Raising a lower bound a few operators at a time: 4 electrons in 4 orbitals of triplet methylnitrene with its C–H5 bond stretched to 1.80 Å, with one electron removed

Triplet methylnitrene (CH₃N, SMILES C[N]), with its C–H5 bond stretched from 1.10 to 1.80 Å. Its heavy atoms lie in the xy plane. We keep 4 electrons in 4 atom-centred combinations of ROHF/cc-pVDZ orbitals of the triplet, and freeze the other 12. They are 1 = sp(C→H5), 2 = s(H5), 3 = p(N), 4 = pz(N).

Let a_p and b_p remove an up and a down electron from orbital p, and E_pq = a_p†a_q + b_p†b_q. Then H = Σ h_pq E_pq + ½ Σ (pq|rs) (E_pq E_rs − δ_qr E_ps) is defined by these rounded integrals, with h_pq = h_qp and (pq|rs) = (qp|rs) = (rs|pq). Any others are set to zero. That can drop small repulsion integrals, apart from their mean field, which we add to h. With that and the rounding, this H is only a model of the active space. Energies are in millihartree.
h11 = −1432, h22 = −1217, h33 = −1609, h44 = −1581, h12 = −131, h13 = 123, h23 = −3
(11|11) = 667, (11|22) = 341, (11|33) = 331, (11|44) = 328, (22|22) = 657, (22|33) = 204, (22|44) = 200, (33|33) = 703, (33|44) = 612, (44|44) = 659
(12|12) = 10, (13|13) = 4, (34|34) = 34
(11|12) = −14, (11|13) = 8, (22|13) = 4, (22|23) = −9, (33|12) = −9, (33|13) = 3, (33|23) = −3, (44|12) = −8, (44|13) = 3, (44|23) = −2

Here we take one electron away, and keep the same orbitals and geometry.

E₀ is the lowest energy of this finite-basis H for N↑ = 2 up and N↓ = 1 down electrons. Write u_p = a_p†a_p and d_p = b_p†b_p for the occupations. ⟨H⟩ is linear in the moments, the expectation values of normal-ordered products, which make up the reduced density matrices (RDMs). As H is real, we can take the state to be real, so that a product and its adjoint have the same moment. Minimizing ⟨H⟩ over all values of the moments that meet a chosen set of necessary conditions is a semidefinite program, and gives a lower bound (the variational 2-RDM method, or bootstrap).

The N-representability conditions that we impose are:
- Sum rules: ⟨(N↑ − 2)X⟩ = ⟨(N↓ − 1)X⟩ = 0, where X is 1, a_p†a_q or b_p†b_q.
- Box bounds: a product of occupations has a moment between 0 and 1, and any other moment is within ±0.5.
- ⟨A†A⟩ ≥ 0 for each single operator A that is a product of one or two creators or annihilators.
- The square O†O has ⟨O†O⟩ ≥ 0 for every real combination O of the operators in a chosen basis, so that their moment matrix ⟨A†B⟩ is positive semidefinite. It has a block for each way of changing N↑ and N↓: a†a (with b†b and 1), a†b, b†a, aa, ba, bb, a†a†, a†b†, b†b†, a, b, a† and b†. Complete blocks give the P (pair), Q (hole pair) and G (particle–hole) conditions.

This H is small enough to diagonalize, so we do that first. To make a trial state, we take the main kets of the exact lowest state, and optimize and round their amplitudes. This trial state, which we don't normalize, gives an upper bound. In its kets, pq creates the singlet pair a_p†b_q† + a_q†b_p†, pp creates a_p†b_p†, and a lone p creates a_p†.
ψ = 10|13 4⟩ + 10|23 4⟩ − 9|11 4⟩ − 9|12 4⟩ − 3|22 4⟩ − 3|33 4⟩ + 2|34 1⟩ + 2|34 2⟩
Its energy is U ≈ −3682.673, and its correlation energy, counted from the determinant of its most occupied natural orbitals, is 50. The orbitals hold 0.82, 0.58, 0.59 and 1.00 electrons, each rounded separately. By the gap we mean U minus the lower bound, and by a gain or loss a rise or fall of the lower bound. We also solve with complete blocks beforehand, and use that bound and E₀ to judge our progress and decide when to stop.

We start with these operators in the basis:
Complete blocks: a†b, b†a, aa, b†b†
The bound is then −3799.9.

At each step we look for single operators or small groups that would rule out the current minimizer, and shortlist them, mainly by cheap estimates that use ψ. We try each candidate by solving again, and keep the one that raises the bound most per operator. Those that we show or work through are picked afterwards: the winner, and a sample that favours large gains and violations. Choices are made before rounding, and ties or very near ties are broken arbitrarily. Gains, losses and computed bounds follow from the rounded gaps, so a very small gain or loss shows as zero. Moments, matrix entries, weights and other diagnostics are each rounded from unrounded values, so they can disagree in the last digits, or show as zero when small. Numbers are computed in floating point unless they are called proved. Proved bounds are rounded outwards, and the windows between them come from the printed numbers, as do percentages. By the minimizer we mean the optimal moments, taken near their analytic centre if they aren't unique.

The dual solution is a certificate: it writes ⟨H⟩ as the bound plus nonnegative terms, such as weighted squares. A term's slack is its value in ψ, so the slacks add up to the gap and show where the bound, or ψ, falls short. In a tight certificate, an operator's square can therefore have a large weight only if the operator nearly annihilates ψ. A certificate's split into squares isn't unique, so squares that we quote in different places can come from different splits. If a square averages to −v at the minimizer, forcing it up to zero should raise the bound by about kv²/2, where k is its stiffness. A new operator often gains more than that, since it allows other squares too. One extra solve gives the stiffness of every square: 1/k = gᵀ(∇²Φ)⁻¹g, where g is the gradient of that average with respect to the independent moments, and Φ = −μ Σ log det is the interior-point solver's barrier, summed over the blocks and scalar inequalities, at the central path's point with μ = gap/200.

Step 1. The gap is 117.2. We try 22 candidates, and show 10.
Slack in each block or other part of the certificate, leaving out any that rounds to zero: box bounds 14, single operators 14, a†b 43, b†a 10, aa 35, b†b† 1.
(a) The minimizer has ⟨d4b2†b3⟩ = 0.34 (0.00 in ψ; coefficient −4 in ⟨H⟩, counting every term with this moment), ⟨d2d4⟩ = 0 and ⟨d3d4⟩ = 0. For O = b4b2 − b4b3,
⟨O†O⟩ = ⟨d2d4⟩ + ⟨d3d4⟩ − 2⟨d4b2†b3⟩ = 0.00 + 0.00 − 0.68 = −0.68, against 0 in ψ.
Adding b4b2 and b4b3 would give the enlarged matrix the lowest eigenvalue −0.34, whose eigenvector's square has stiffness 35, which suggests a gain of 2.0. They gain 0.6. The new minimizer satisfies this square mainly by moving ⟨d4b2†b3⟩ from 0.34 to 0.
(b) The minimizer has ⟨d2⟩ = 0.24, ⟨d3⟩ = 0.25 and ⟨b2†b3⟩ = −0.09. For O = b4†b2 + b4†b3,
⟨O†O⟩ = [⟨d2⟩ − ⟨d2d4⟩] + [⟨d3⟩ − ⟨d3d4⟩] + 2[⟨b2†b3⟩ − ⟨d4b2†b3⟩] = 0.24 + 0.25 − 0.86 = −0.37, against 0.13 in ψ.
Adding b4†b2 and b4†b3 would give eigenvalue −0.18 and stiffness 35, so we expect 0.6. They gain 0.3. The new minimizer satisfies this square mainly by moving ⟨d4b2†b3⟩ from 0.34 to 0.16.
(c) The minimizer has ⟨u1b1†b2⟩ = 0.01 (0.14 in ψ; coefficient −28 in ⟨H⟩), ⟨u1d1⟩ = 0 (0.14 in ψ), ⟨a1†b1†b2a2⟩ = 0.09 (0.05 in ψ; coefficient 20 in ⟨H⟩), ⟨u1d2⟩ = 0.03, ⟨u2d1⟩ = 0.07, ⟨u2d2⟩ = 0, ⟨d1a1†a2⟩ = 0.16, ⟨d2a1†a2⟩ = 0.07, ⟨u2b1†b2⟩ = 0.02 and ⟨a1†b2†b1a2⟩ = 0.14. For O = b1a1 − 0.9 b1a2 + 0.7 b2a1 − 0.6 b2a2,
⟨O†O⟩ = ⟨u1d1⟩ + 0.81⟨u2d1⟩ + 0.49⟨u1d2⟩ + 0.36⟨u2d2⟩ − 1.8⟨d1a1†a2⟩ + 1.4⟨u1b1†b2⟩ − 1.2⟨a1†b1†b2a2⟩ − 1.26⟨a1†b2†b1a2⟩ + 1.08⟨u2b1†b2⟩ − 0.84⟨d2a1†a2⟩ = 0.07 (diagonal) − 0.60 (cross terms) = −0.53, against 0.049 in ψ.
Adding b1a1, b2a1, b1a2 and b2a2 would give eigenvalue −0.20 and stiffness 2200, so we expect 44. They gain 38.0.
Gains from other candidates: a3†a4, b4†b2 and b4†b3 → 0.4; d1, b2†b3, b3†b2 and d4 → 0.3; b1a1 and b2a2 → 4.3; b1a1 and b3a3 → 2.6; b3a3 and b4a4 → 8.8; b4a3 and b3a4 → 8.1; b2b1 and b3b1 → 0.6.
We keep b1a1, b2a1, b1a2 and b2a2. The operator b1a1 − 1.2 b1a2 takes an electron from the antibonding combination of sp(C→H5) and s(H5), φ1 − 1.2φ2 (where φ_p is orbital p), which holds only 0.02 up electrons. So its square averages to only 0.0054 in ψ, against 0.14 for b1a1 alone. The new certificate has b1a1 in the square of b1a1 − 0.57 b1a2 − 0.07 b2a1 + 0.03 b2a2, with weight 230, and its cross terms with b1a1 supply 13 of the coefficient 20 of ⟨a1†b1†b2a2⟩ in ⟨H⟩.

Step 2. The gap is 79.2. We try 22 candidates, and show 12.
Slack by part: a†b 41, b†a 10, aa 22, ba 6.
Terms with most slack, taking at most one from each block: the square of a3†b1 + 0.48 a3†b2 − 0.26 a1†b1 − 0.22 a1†b3 + … with weight 132 has 28; the square of a4a3 + 0.44 a4a1 − 0.06 a4a2 with weight 155 has 22.
(a) The minimizer has ⟨d4b2†b3⟩ = 0.28 (0.00 in ψ; coefficient −4 in ⟨H⟩), ⟨d2d4⟩ = 0 and ⟨d3d4⟩ = 0. For O = b4b2 − b4b3,
⟨O†O⟩ = ⟨d2d4⟩ + ⟨d3d4⟩ − 2⟨d4b2†b3⟩ = 0.00 + 0.00 − 0.56 = −0.56, against 0 in ψ.
Adding b4b2 and b4b3 would give eigenvalue −0.28 and stiffness 33, so we expect 1.3. They gain 0.6. The new minimizer satisfies this square mainly by moving ⟨d4b2†b3⟩ from 0.28 to 0.
(b) The minimizer has ⟨u1d1⟩ = 0.032 (0.14 in ψ), ⟨u3d1⟩ = 0.25 and ⟨d1a1†a3⟩ = −0.134. For O = b1a1 + 0.5 b1a3,
⟨O†O⟩ = ⟨u1d1⟩ + 0.25⟨u3d1⟩ + ⟨d1a1†a3⟩ = 0.032 + 0.063 − 0.134 = −0.039, against 0.027 in ψ.
Adding b1a3 would give eigenvalue −0.054 and stiffness 3900, so we expect 5.7. It gains 8.7.
Gains from other candidates: u1, u4 and d3 → 1.8; u2, u3 and d3 → 2.5; d1, b3†b2 and d4 → 0.3; b2†b3, b3†b2 and d4 → 0.3; b4†b2 and b4†b3 → 0.1; b3a1 → 7.7; b3a2 → 0.8; b3a3 and b4a4 → 15.0; b2b1 and b3b1 → 0.6; b3b1 and b3b2 → 0.0.
We keep b1a3, which takes a pair from sp(C→H5) and p(N). The operator b1a3 + b1a1 takes an electron from the antibonding combination of p(N) and sp(C→H5), φ3 + φ1, which holds only 0.03 up electrons. So its square averages to only 0.0017 in ψ, against 0.17 for b1a3 alone. The new certificate has b1a3 in the square of b1a1 − 0.56 b1a2 − 0.26 b2a2 + 0.25 b1a3 + …, with weight 248.

Step 3. The gap is 70.5. We try 22 candidates, and show 8.
The off-diagonal moments that lower the minimizer's energy most, relative to ψ, are ⟨a3†b3†b4a4⟩ = −0.14 (0.00 in ψ; coefficient 68 in ⟨H⟩) and ⟨a3†b4†b3a4⟩ = −0.14 (−0.05 in ψ; coefficient 68 in ⟨H⟩).
The minimizer has ⟨d4b1†b2⟩ = −0.11 (0.00 in ψ; coefficient −16 in ⟨H⟩), ⟨d1d4⟩ = 0 and ⟨d2d4⟩ = 0. For O = b4b1 + b4b2,
⟨O†O⟩ = ⟨d1d4⟩ + ⟨d2d4⟩ + 2⟨d4b1†b2⟩ = 0.00 + 0.00 − 0.22 = −0.22, against 0 in ψ.
Adding b4b1 and b4b2 would give eigenvalue −0.11 and stiffness 27, so we expect 0.2. They gain 0.0. The new minimizer satisfies this square mainly by moving ⟨d4b1†b2⟩ from −0.11 to 0.
Other candidates:
add | lowest eigenvector of the enlarged matrix | eigenvalue −v | eigenvector's square in ψ | k | kv²/2 | gain
u2, u3, d3 | 0.7 u2 − 0.5 d3 − 0.5 u3 | −0.089 | 0.21 | 1100 | 4.4 | 4.4
b3†b2, d4 | 0.8 d4 − 0.6 b3†b2 | −0.14 | 0.11 | 34 | 0.3 | 0.3
b3a1, b3a3, b4a4 | 0.7 b4a4 + 0.7 b3a3 + 0.2 b3a1 − 0.1 b1a3 + … | −0.15 | 0.002 | 1300 | 15 | 11.8
b3a3, b4a4 | 0.7 b4a4 + 0.7 b3a3 − 0.1 b1a1 − 0.08 b2a1 + … | −0.13 | 0.001 | 1700 | 14 | 9.1
b4a4 | 0.8 b4a4 − 0.4 b1a1 − 0.3 b1a3 − 0.2 b2a1 + … | −0.029 | 0.0036 | 3600 | 1.5 | 3.2
b2b1, b3b1 | 0.7 b2b1 + 0.7 b3b1 | −0.28 | 0 | 31 | 1.2 | 0.5
b4b2, b4b3 | 0.7 b4b2 − 0.7 b4b3 | −0.28 | 0 | 31 | 1.2 | 0.5
We keep b3a3 and b4a4. To see why b3a3 and b2a1 go together, note that b3a3|33 4⟩ = b2a1|12 4⟩. These kets have amplitudes −3 and −9 in ψ, so they cancel in b3a3 − 0.33 b2a1. Its square averages to less than 0.00001 in ψ, against 0.015 for b3a3 alone. The new certificate has b3a3 in the square of b2a2 + 0.32 b4a4 + 0.31 b3a3 − 0.25 b2a1 + 0.013 b1a3 + …, with weight 386, and its cross terms with b3a3 supply 3.2 of the coefficient 6 of ⟨u3b1†b3⟩ in ⟨H⟩.

Step 4. The gap is 61.4. We try 22 candidates, and show 5.
Gains from some candidates: u2, u3 and d3 → 5.2; b2†b3, b3†b2 and d4 → 0.4; b4†b2 and b4†b3 → 0.2; b4a3 and b3a4 → 5.4; b4b2 and b4b3 → 0.6.
A larger group can help where its members can't. So when progress is slow, we may also add many of a block's operators at once, and repeatedly drop those that the certificate needs least. Of the groups along the way that are small enough for one step (never over 14) and keep over 15% of the gain that the pruning starts with, we take the one that gains most per operator. Blocks that are hardly violated or lack fewer than four operators are left out. A dash means that the operators added gain too little to be worth pruning, or that pruning left no such group.
block | lowest eigenvalue if complete | missing operators | gain from all | group left by pruning | its gain | per operator
a†a | −0.45 | 33 | 58.6 | 1, u1, a1†a3, u2, a3†a1, d1, d2 | 48.2 | 6.9
ba | −0.11 | 9 | 9.9 | b4a3, b3a4 | 5.4 | 2.7
bb | −0.27 | 6 | 1.2 | – | – | –
We keep the constant, u1, a1†a3, u2, a3†a1, d1 and d2.

Step 5. The gap is 13.23. We try 22 candidates, and show 8.
Terms with most slack: the square of u1 + 0.79 u2 + 0.61 d2 − 1.1 + … with weight 231 has 8.4; the square of a3†b1 + 0.87 a3†b3 + 0.21 a2†b3 − 0.16 a1†b2 + … with weight 93 has 1.8.
Off the diagonal, the energy is lowered most by ⟨b1†b3⟩ = −0.302 (−0.291 in ψ; coefficient 246 in ⟨H⟩), ⟨u3a1†a2⟩ = 0.06 (0.01 in ψ; coefficient −18 in ⟨H⟩), ⟨a3†b4†b3a4⟩ = −0.063 (−0.054 in ψ; coefficient 68 in ⟨H⟩) and ⟨a2†a3⟩ = −0.13 (−0.24 in ψ; coefficient −6 in ⟨H⟩).
The minimizer has ⟨d4b2†b3⟩ = 0.11 (0.00 in ψ; coefficient −4 in ⟨H⟩), ⟨d2d4⟩ = 0 and ⟨d3d4⟩ = 0. For O = b4b2 − b4b3,
⟨O†O⟩ = ⟨d2d4⟩ + ⟨d3d4⟩ − 2⟨d4b2†b3⟩ = 0.00 + 0.00 − 0.22 = −0.22, against 0 in ψ.
Adding b4b2 and b4b3 would give eigenvalue −0.11 and stiffness 84, so we expect 0.51. They gain 0.27.
Other candidates:
add | eigenvector | −v | in ψ | k | kv²/2 | gain
a2†a3 | 0.5 u1 + 0.4 u2 + 0.1 a2†a3 − 0.5 + … | −0.0020 | 0.0076 | 370000 | 0.74 | 1.20
u3 | 0.5 u1 + 0.4 u2 − 0.1 u3 − 0.5 + … | −0.00070 | 0.013 | 420000 | 0.10 | 0.23
b1†b2 | 0.5 u1 + 0.4 u2 + 0.4 b1†b2 − 0.5 + … | −0.0046 | 0.0067 | 73000 | 0.77 | 1.43
b1†b3 | 0.5 d1 + 0.4 b1†b3 + 0.4 u2 − 0.5 + … | −0.012 | 0.0074 | 620 | 0.04 | 0.14
b1†b3, b2†b3 | 0.5 b1†b3 + 0.5 d1 + 0.4 b2†b3 + 0.4 d2 + … | −0.060 | 0.014 | 740 | 1.3 | 0.69
b2†b3 | 0.5 d2 + 0.3 u2 + 0.3 b2†b3 − 0.5 + … | −0.017 | 0.019 | 1400 | 0.20 | 0.36
b3a2 | 0.7 b2a2 + 0.5 b3a2 + 0.5 b1a2 − 0.2 b3a3 + … | −0.016 | 0.0011 | 3700 | 0.47 | 0.92
We keep b1†b2, which moves an electron from s(H5) to sp(C→H5).

Step 6. The gap is 11.80. We try 22 candidates, and show 9.
(a) The minimizer has ⟨d3a1†a3⟩ = −0.077 (−0.04 in ψ; coefficient 6 in ⟨H⟩), ⟨a1†b3†b2a2⟩ = −0.050 (−0.040 in ψ; coefficient 0 in ⟨H⟩), ⟨u1d3⟩ = 0.162, ⟨u2d2⟩ = 0.015, ⟨u3d3⟩ = 0.047 and ⟨a2†b2†b3a3⟩ = 0.009. For O = b2a2 + 0.6 b3a1 + 0.6 b3a3,
⟨O†O⟩ = ⟨u2d2⟩ + 0.36⟨u1d3⟩ + 0.36⟨u3d3⟩ + 1.2⟨a1†b3†b2a2⟩ + 1.2⟨a2†b2†b3a3⟩ + 0.72⟨d3a1†a3⟩ = 0.0150 + 0.0583 + 0.0169 − 0.0600 + 0.0108 − 0.0554 = −0.0144, against 0 in ψ.
Adding b3a1 would give eigenvalue −0.012 and stiffness 8700, so we expect 0.63. It gains 1.21.
(b) The minimizer has ⟨d1b2†b3⟩ = −0.11 (0.00 in ψ; coefficient 0 in ⟨H⟩). For A = d1, B = b1†b2, C = b1†b3 and D = b2†b3,
⟨A†A⟩ = ⟨d1⟩ = 0.417
⟨A†B⟩ = ⟨b1†b2⟩ = 0.319, ⟨B†B⟩ = ⟨d2⟩ − ⟨d1d2⟩ = 0.28
⟨A†C⟩ = ⟨b1†b3⟩ = −0.305, ⟨B†C⟩ = ⟨b2†b3⟩ − ⟨d1b2†b3⟩ = −0.110, ⟨C†C⟩ = ⟨d3⟩ − ⟨d1d3⟩ = 0.28
⟨A†D⟩ = ⟨d1b2†b3⟩ = −0.11, ⟨B†D⟩ = 0, ⟨C†D⟩ = −⟨d3b1†b2⟩ = −0.02, ⟨D†D⟩ = ⟨d3⟩ − ⟨d2d3⟩ = 0.28
So O = A − 0.7B + 0.7C + 0.3D has ⟨O†O⟩ = −0.12, against 0.039 in ψ.
Adding b1†b3 and b2†b3 would give eigenvalue −0.090 and stiffness 150, so we expect 0.61. They gain 0.89, and separately they gain 0.47 and 0.48.
Gains from other candidates: a2†a3 → 0.85; u3 → 0.33; b2†b3 → 0.48; d3 → 0.00; b3a2 → 1.18; b2b1 and b3b1 → 0.25; b4b2 and b4b3 → 0.25.
We keep b3a1, which takes a pair from sp(C→H5) and p(N). The operator b3a1 + 0.7 b1a1 takes an electron from the antibonding combination of p(N) and sp(C→H5), φ3 + 0.7φ1, which holds only 0.02 down electrons. So its square averages to only 0.0048 in ψ, against 0.11 for b3a1 alone. The new certificate has b3a1 in the square of b1a1 + 0.85 b2a2 − 0.67 b2a1 + 0.44 b3a1 + …, with weight 119.

Step 7. The gap is 10.59. We try 22 candidates, and show 8.
add | eigenvector | −v | in ψ | k | kv²/2 | gain
b1†b3 | 0.6 d1 + 0.5 b1†b3 − 0.5 b1†b2 − 0.1 a1†a3 + … | −0.048 | 0.0080 | 280 | 0.32 | 0.35
b1†b3, b2†b3 | 0.6 d1 + 0.5 b1†b3 − 0.4 b1†b2 + 0.4 b2†b3 + … | −0.091 | 0.013 | 160 | 0.66 | 1.36
b1†b3, b3†b2 | 0.6 d1 − 0.5 b1†b2 + 0.5 b1†b3 + 0.3 b3†b2 + … | −0.081 | 0.016 | 130 | 0.43 | 0.44
b3†b2 | 0.7 b1†b2 − 0.5 d1 − 0.4 b3†b2 − 0.3 u1 + … | −0.027 | 0.023 | 110 | 0.04 | 0.16
b3†b2, d4 | 0.6 d4 − 0.5 b3†b2 + 0.4 b1†b2 − 0.2 d1 + … | −0.078 | 0.033 | 220 | 0.67 | 0.44
b3a2 | 0.6 b2a2 + 0.5 b1a2 + 0.5 b3a2 − 0.1 b2a1 + … | −0.020 | 0.0005 | 7300 | 1.5 | 1.30
b2b1, b3b1 | 0.7 b2b1 + 0.7 b3b1 | −0.11 | 0 | 100 | 0.61 | 0.26
b4b2, b4b3 | 0.7 b4b2 − 0.7 b4b3 | −0.11 | 0 | 100 | 0.61 | 0.26
We keep b3a2, which takes a pair from s(H5) and p(N). The operator b3a2 + 0.7 b1a2 takes an electron from the antibonding combination of p(N) and sp(C→H5), φ3 + 0.7φ1, which holds only 0.02 down electrons. So its square averages to only 0.0048 in ψ, against 0.11 for b3a2 alone. The new certificate has b3a2 in the square of b2a2 + 0.49 b4a4 − 0.32 b2a1 + 0.2 b1a2 + 0.15 b3a2 + …, with weight 239.

Step 8. The gap is 9.29. We try 22 candidates.
Terms with most slack: the square of u1 + 0.88 u2 + 0.6 d2 − 1.12 + … with weight 203 has 5.8.
Off the diagonal, the energy is lowered most by ⟨b1†b3⟩ = −0.300 (−0.291 in ψ; coefficient 246 in ⟨H⟩), ⟨a3†b4†b3a4⟩ = −0.071 (−0.054 in ψ; coefficient 68 in ⟨H⟩), ⟨u3a1†a2⟩ = 0.05 (0.01 in ψ; coefficient −18 in ⟨H⟩) and ⟨a2†a3⟩ = −0.14 (−0.24 in ψ; coefficient −6 in ⟨H⟩).
As a check, we then solve for each operator not yet in block a†a, with these gains: a1†a2 → 0.26; a1†a4 → 0.00; a2†a1 → 0.27; a2†a3 → 0.96; a2†a4 → 0.00; a3†a2 → 0.00; u3 → 0.67; a3†a4 → 0.00; a4†a1 → 0.00; a4†a2 → 0.00; a4†a3 → 0.00; u4 → 0.67; b1†b3 → 0.27; b1†b4 → 0.00; b2†b1 → 0.02; b2†b3 → 0.40; b2†b4 → 0.00; b3†b1 → 0.01; b3†b2 → 0.15; d3 → 0.00; b3†b4 → 0.00; b4†b1 → 0.00; b4†b2 → 0.00; b4†b3 → 0.00; d4 → 0.00.
And for each not yet in block ba: b4a1 → 0.00; b4a2 → 0.00; b2a3 → 0.75; b4a3 → 0.00; b1a4 → 0.00; b2a4 → 0.00; b3a4 → 0.00.
The best of these is also the best of our candidates. We keep a2†a3, which moves an electron from p(N) to s(H5).

Step 9. The gap is 8.33. We try 22 candidates, and show 10.
add | eigenvector | −v | in ψ | k | kv²/2 | gain
u3 | 0.5 u3 − 0.5 d2 − 0.4 u2 − 0.3 b1†b2 + … | −0.015 | 0.016 | 6300 | 0.71 | 2.21
u4 | 0.5 u2 + 0.4 u1 + 0.2 u4 − 0.6 + … | −0.0049 | 0.0041 | 88000 | 1.1 | 2.21
b2†b3 | 0.6 d1 − 0.4 b1†b2 + 0.4 b2†b3 + 0.4 d2 + … | −0.023 | 0.029 | 480 | 0.13 | 0.34
b2†b4, b3†b4 | 0.7 b2†b4 + 0.7 b3†b4 | −0.094 | 0.013 | 120 | 0.53 | 0.22
b3†b2 | 0.7 b1†b2 − 0.5 d1 − 0.4 b3†b2 − 0.3 u1 + … | −0.026 | 0.025 | 94 | 0.03 | 0.11
b4a1, b4a3, b3a4 | 0.9 b4a3 + 0.3 b4a1 + 0.3 b3a4 | −0.015 | 0.0014 | 6100 | 0.69 | 0.65
b2a3 | 0.5 b2a3 − 0.4 b3a3 + 0.4 b2a1 + 0.3 b3a2 + … | −0.016 | 0.0013 | 3100 | 0.40 | 0.71
b4a3, b3a4 | b4a3 + 0.3 b3a4 | −0.011 | 0.0026 | 7700 | 0.47 | 0.62
b2b1, b3b1 | 0.7 b2b1 + 0.7 b3b1 | −0.11 | 0 | 120 | 0.73 | 0.27
b4b2, b4b3 | 0.7 b4b2 − 0.7 b4b3 | −0.11 | 0 | 120 | 0.73 | 0.27
We keep u3, which counts the up electrons in p(N). The operator u3 + a3†a1 takes an electron from the antibonding combination of p(N) and sp(C→H5), φ3 + φ1, which holds only 0.03 up electrons. So its square averages to only 0.059 in ψ, against 0.36 for u3 alone. The new certificate has u3 in the square of u2 + 0.96 u1 − 0.49 a3†a1 − 0.27 u3 − 1.04 + …, with weight 141, and its cross terms with u3 supply 37 of the coefficient 246 of ⟨a1†a3⟩ in ⟨H⟩.

Step 10. The gap is 6.12. We try 22 candidates, and show 9.
Slack by part: a†a 3.6, a†b 0.5, b†a 0.5, aa 1.0, ba 0.1, b†b† 0.4.
Off the diagonal, the energy is lowered most by ⟨a3†b4†b3a4⟩ = −0.074 (−0.054 in ψ; coefficient 68 in ⟨H⟩), ⟨a2†a3⟩ = −0.16 (−0.24 in ψ; coefficient −6 in ⟨H⟩), ⟨d4b2†b3⟩ = 0.12 (0.00 in ψ; coefficient −4 in ⟨H⟩) and ⟨d2a2†a3⟩ = −0.029 (−0.050 in ψ; coefficient −18 in ⟨H⟩).
add | eigenvector | −v | in ψ | k | kv²/2 | gain
b1†b3 | 0.6 d1 + 0.5 b1†b3 − 0.5 b1†b2 − 0.1 a1†a3 + … | −0.051 | 0.0088 | 410 | 0.53 | 0.28
b1†b3, b2†b3 | 0.6 d1 + 0.5 b1†b3 − 0.4 b1†b2 + 0.4 b2†b3 + … | −0.10 | 0.011 | 190 | 1.0 | 0.60
b1†b3, b3†b2 | 0.6 d1 − 0.5 b1†b2 + 0.5 b1†b3 + 0.3 b3†b2 + … | −0.088 | 0.016 | 150 | 0.58 | 0.28
b2†b3 | 0.6 d1 + 0.5 b2†b3 + 0.5 d2 − 0.4 b1†b2 + … | −0.030 | 0.035 | 490 | 0.22 | 0.33
b2†b4, b3†b4 | 0.7 b2†b4 + 0.7 b3†b4 | −0.092 | 0.013 | 150 | 0.63 | 0.22
b2a3 | 0.6 b2a3 + 0.4 b2a1 − 0.4 b3a1 − 0.3 b3a3 + … | −0.020 | 0.0021 | 4400 | 0.88 | 1.25
b2b1, b3b1 | 0.7 b2b1 + 0.7 b3b1 | −0.12 | 0 | 140 | 1.0 | 0.28
b2b1, b3b2 | 0.7 b2b1 − 0.7 b3b2 | −0.016 | 0 | 25 | <0.01 | 0.01
b4b2, b4b3 | 0.7 b4b2 − 0.7 b4b3 | −0.12 | 0 | 140 | 1.0 | 0.28
We keep b2a3, which takes a pair from s(H5) and p(N). Note that b2a1|12 4⟩ = b2a3|23 4⟩. These kets have amplitudes −9 and 10 in ψ, so they cancel in b2a1 + 0.9 b2a3. Its square averages to 0 in ψ, against 0.14 for b2a1 alone. The new certificate has b2a3 in the square of b2a1 − 0.86 b1a2 + 0.58 b2a3 − 0.54 b2a2 + …, with weight 57.

Step 11. The gap is 4.87. We try 22 candidates, and show 9.
Terms with most slack: the square of u2 + 0.92 u1 + 0.73 d2 − 0.99 + … with weight 141 has 2.7; the square of a4a2 − 0.98 a4a1 − 0.41 a4a3 with weight 14 has 0.6.
add | eigenvector | −v | in ψ | k | kv²/2 | gain
a2†a1 | 0.5 a2†a1 + 0.5 u3 − 0.3 b1†b2 + 0.3 u1 + … | −0.0034 | 0.0093 | 11000 | 0.06 | 0.09
a3†a2 | 0.6 a3†a1 − 0.5 a3†a2 − 0.3 u2 + 0.3 u3 + … | −0.0070 | 0.011 | 16000 | 0.39 | 0.70
b1†b3 | 0.6 d1 − 0.5 b1†b2 + 0.5 b1†b3 − 0.1 a1†a3 + … | −0.052 | 0.0087 | 440 | 0.59 | 0.27
b1†b3, b3†b2 | 0.6 d1 − 0.5 b1†b2 + 0.5 b1†b3 + 0.3 b3†b2 + … | −0.087 | 0.016 | 180 | 0.68 | 0.28
b2†b3 | 0.6 d1 + 0.5 b2†b3 − 0.4 b1†b2 + 0.4 d2 + … | −0.029 | 0.032 | 560 | 0.24 | 0.30
b4a1, b4a3, b3a4 | 0.9 b4a3 + 0.4 b4a1 + 0.3 b3a4 | −0.011 | 0.0023 | 8200 | 0.50 | 0.58
b4a3, b2a4, b3a4 | 0.9 b4a3 + 0.4 b3a4 + 0.2 b2a4 | −0.010 | 0.0034 | 9900 | 0.50 | 0.57
b2b1, b3b1 | 0.7 b2b1 + 0.7 b3b1 | −0.12 | 0 | 170 | 1.2 | 0.28
b4b2, b4b3 | 0.7 b4b2 − 0.7 b4b3 | −0.12 | 0 | 170 | 1.2 | 0.28
We keep a3†a2, which moves an electron from s(H5) to p(N).

With 21 operators added, the bound is −3686.84 and the gap is 4.17. We stop here to keep the program small.

To judge what completing one block would gain, we can add up kv²/2 over the negative eigenvectors that it would have at the last minimizer:
block | lowest eigenvalue | Σ kv²/2 | gain
a†a | −0.18 | 3.7 | 2.15
ba | −0.015 | 0.47 | 0.75
bb | −0.12 | 3.4 | 0.50
a†a† | 0 | 0 | 0.00
a†b† | 0.0043 | 0 | 0.00
Completing every block, which gives all of P, Q and G, would leave a gap of 1.424. Adding the T1 and T2 conditions as well, ⟨O†O + OO†⟩ ≥ 0 for every cubic O, would leave 0.840.

To see which of the first 10 choices still matter, we take each out of the final basis in turn:
operators | gain when added | loss if removed now
b1a1, b2a1, b1a2, b2a2 | 38.0 | 35.4
b1a3 | 8.7 | 1.32
b3a3, b4a4 | 9.1 | 2.60
1, u1, a1†a3, u2, a3†a1, d1, d2 | 48.2 | 52.2
b1†b2 | 1.43 | 1.72
b3a1 | 1.21 | 2.06
b3a2 | 1.30 | 1.83
a2†a3 | 0.96 | 3.38
u3 | 2.21 | 3.39
b2a3 | 1.25 | 1.67

The sum-of-squares certificate for the conditions that we chose, rounded to rational numbers and verified in exact arithmetic, proves E₀ ≥ −3686.85. These are some of its main squares:
weight | operator | slack
414 | b1a1 − 0.34 b1a2 − 0.3 b2a1 + 0.23 b1a3 + … | 0.001
236 | a1†b3 + 0.59 a2†b3 + 0.34 a3†b1 + 0.33 a1†b1 + … | 0.004
126 | a2†b3 + 0.71 a1†b2 − 0.61 a1†b1 + 0.46 a2†b2 + … | 0.02
120 | u2 + 0.9 u1 + 0.77 d2 − 0.95 + … | 2.63
87 | b1a2 − 0.91 b2a1 − 0.48 b2a3 + 0.37 b1a3 + … | 0.16
32 | a3†b1 + 0.91 a3†b3 − 0.55 a3†b2 + 0.4 a1†b2 + … | 0.15

With the trial state, we have proved −3686.85 ≤ E₀ ≤ −3682.67, a window of 4.18, or 8.4% of ψ's correlation energy. Our earlier diagonalization gave E₀ ≈ −3683.51, so the lower bound is off by 3.34 and the upper by 0.84.